Free energy of a spin-1/2 Heisenberg cluster of seven sites

Quantum spins a, b, c, d, e, f, g of size 1/2 have H = ΣJ S·S′ = −(a·f + b·c + d·e + e·f) + a·g + b·g + c·g + d·g + e·g + f·g. With ħ and Boltzmann's constant 1, bound F = −T ln Z at T = 1/2.

Bounds are rounded outwards (lower ones down, upper ones up), and the gaps between them come from the printed numbers.

There are 2⁷ = 128 states. With X = S(S + 1) = 3/4, the means mₙ of Hⁿ over them are m₁ = 0, m₂ = ΣJ²XX′/3 = (4×(3/4)² + 6×(3/4)²)/3 = 15/8 and, with four triangles, afg, bcg, deg and efg, m₃ = (2/3)ΣΠ(JX) − ΣJ³XX′/6 = (2/3)(−4×27/64) − (9/8)/6 = −21/16. Exact integer traces give the next ones as 285/32, −1635/128, 14601/256, −116529/1024.

Adding angular momenta, −f·(a + e) ≥ −1/2, g·(a + b + c + d + e + f) ≥ −2, −b·c ≥ −1/4 and −d·e ≥ −1/4, so H ≥ −3. Likewise −f·(a + e) ≤ 1, g·(a + b + c + d + e + f) ≤ 3/2, −b·c ≤ 3/4 and −d·e ≤ 3/4, so H ≤ 4.

Z/128 is the mean over the spectrum of φ(x) = exp(−2x), whose derivatives alternate in sign. A Gauss, Radau or Lobatto rule replaces the spectrum by a few weighted nodes with the same first K moments. It fixes none, one or both of those two ends as nodes, and the others are the roots of an orthogonal polynomial. By Hermite's remainder it overestimates Z if it has a node at −3, and otherwise underestimates it.
K = 2: Radau gives (5/29) φ(−3) + (24/29) φ(5/8) ≈ 69.56 + 0.24, so F ≥ −4.549.
   Radau gives (128/143) φ(−15/32) + (15/143) φ(4) ≈ 2.286 + 4×10⁻⁵, so F ≤ −2.839.
K = 3: Lobatto gives (677/5012) φ(−3) + 0.8289 φ(17/54) + (201/5572) φ(4) ≈ 54.49 + 0.44 + 1×10⁻⁵, so F ≥ −4.430.
   Gauss, from the roots of 40x² + 28x − 75, gives 0.3762 φ((−7 − √799)/20) + 0.6238 φ((−7 + √799)/20) ≈ 12.79 + 0.07, so F ≤ −3.703.
K = 4: Radau, from the roots of 134x² − 97x − 132, gives (159/1820) φ(−3) + 0.4886 φ(−0.6945) + 0.4240 φ(1.418) ≈ 35.24 + 1.96 + 0.02, so F ≥ −4.235.
   Radau, from the roots of 1354x² + 1711x − 2181, gives 0.29257 φ(−2.0496) + 0.6938 φ(0.7859) + 0.01359 φ(4) ≈ 17.64 + 0.14 + 5×10⁻⁶, so F ≤ −3.865.
K = 5: Lobatto, from the roots of 25984x² − 4754x − 30021, gives 0.07717 φ(−3) + 0.3999 φ(−0.9873) + 0.5178 φ(1.170) + 0.005095 φ(4) ≈ 31.13 + 2.88 + 0.05 + 2×10⁻⁶, so F ≥ −4.191.
   Gauss, from the roots of 2544x³ + 2320x² − 10460x − 1011, gives 0.17121 φ(−2.4957) + 0.5435 φ(−0.09487) + 0.2853 φ(1.679) ≈ 25.19 + 0.66 + 0.01, so F ≤ −4.052.
K = 6: Radau, from the roots of x³ − 0.61070x² − 3.0094x + 1.1025, gives 0.06059 φ(−3) + 0.2207 φ(−1.638) + 0.5316 φ(0.3556) + 0.1871 φ(1.893) ≈ 24.44 + 5.84 + 0.26 + 0.004, so F ≥ −4.136.
   Radau, from the roots of x³ + 1.4813x² − 3.3922x − 1.3145, gives 0.1477 φ(−2.594) + 0.4793 φ(−0.3472) + 0.3709 φ(1.460) + 0.002066 φ(4) ≈ 26.45 + 0.96 + 0.02 + 7×10⁻⁷, so F ≤ −4.081.

Twenty traces took 0.01 s. Gaps are relative to −T ln 128 − F, which is 1.70 at the last row's midpoint, and K = 11 is skipped.
K | F ≥ | F ≤ | gap
6 | −4.136 | −4.081 | 3.2%
7 | −4.130 | −4.114 | 0.94%
8 | −4.1231 | −4.1183 | 0.28%
9 | −4.1225 | −4.1213 | 0.071%
10 | −4.12197 | −4.12168 | 0.017%
12 | −4.121912 | −4.121900 | 0.00071%
13 | −4.1219103 | −4.1219089 | 8.2×10⁻⁵%
For the lower bound at K = 6, the bond-by-bond floor −11/2 gives −4.465.

The susceptibility has χT = tr M²e^(−H/T)/Z, with M = ΣSᶻ. The same rules bound that trace, on the spectrum weighted by M², and it is divided by the opposite bound on Z. The mean of M² over all states is ΣX/3 = 7/4, that of M²H is (2/9)ΣJXX′ = 1/4, and higher powers of H give 103/32, −25/8, 2219/128, −17407/512. With K = 12:
T | F ≥ | F ≤ | χT ≥ | χT ≤
2 | −10.213 | −10.212 | 1.666 | 1.667
1 | −5.864 | −5.863 | 1.785 | 1.786
1/2 | −4.122 | −4.121 | 2.254 | 2.255
1/4 | −3.479 | −3.477 | 2.71 | 2.73
1/8 | −3.227 | −3.218 | 2.81 | 3.07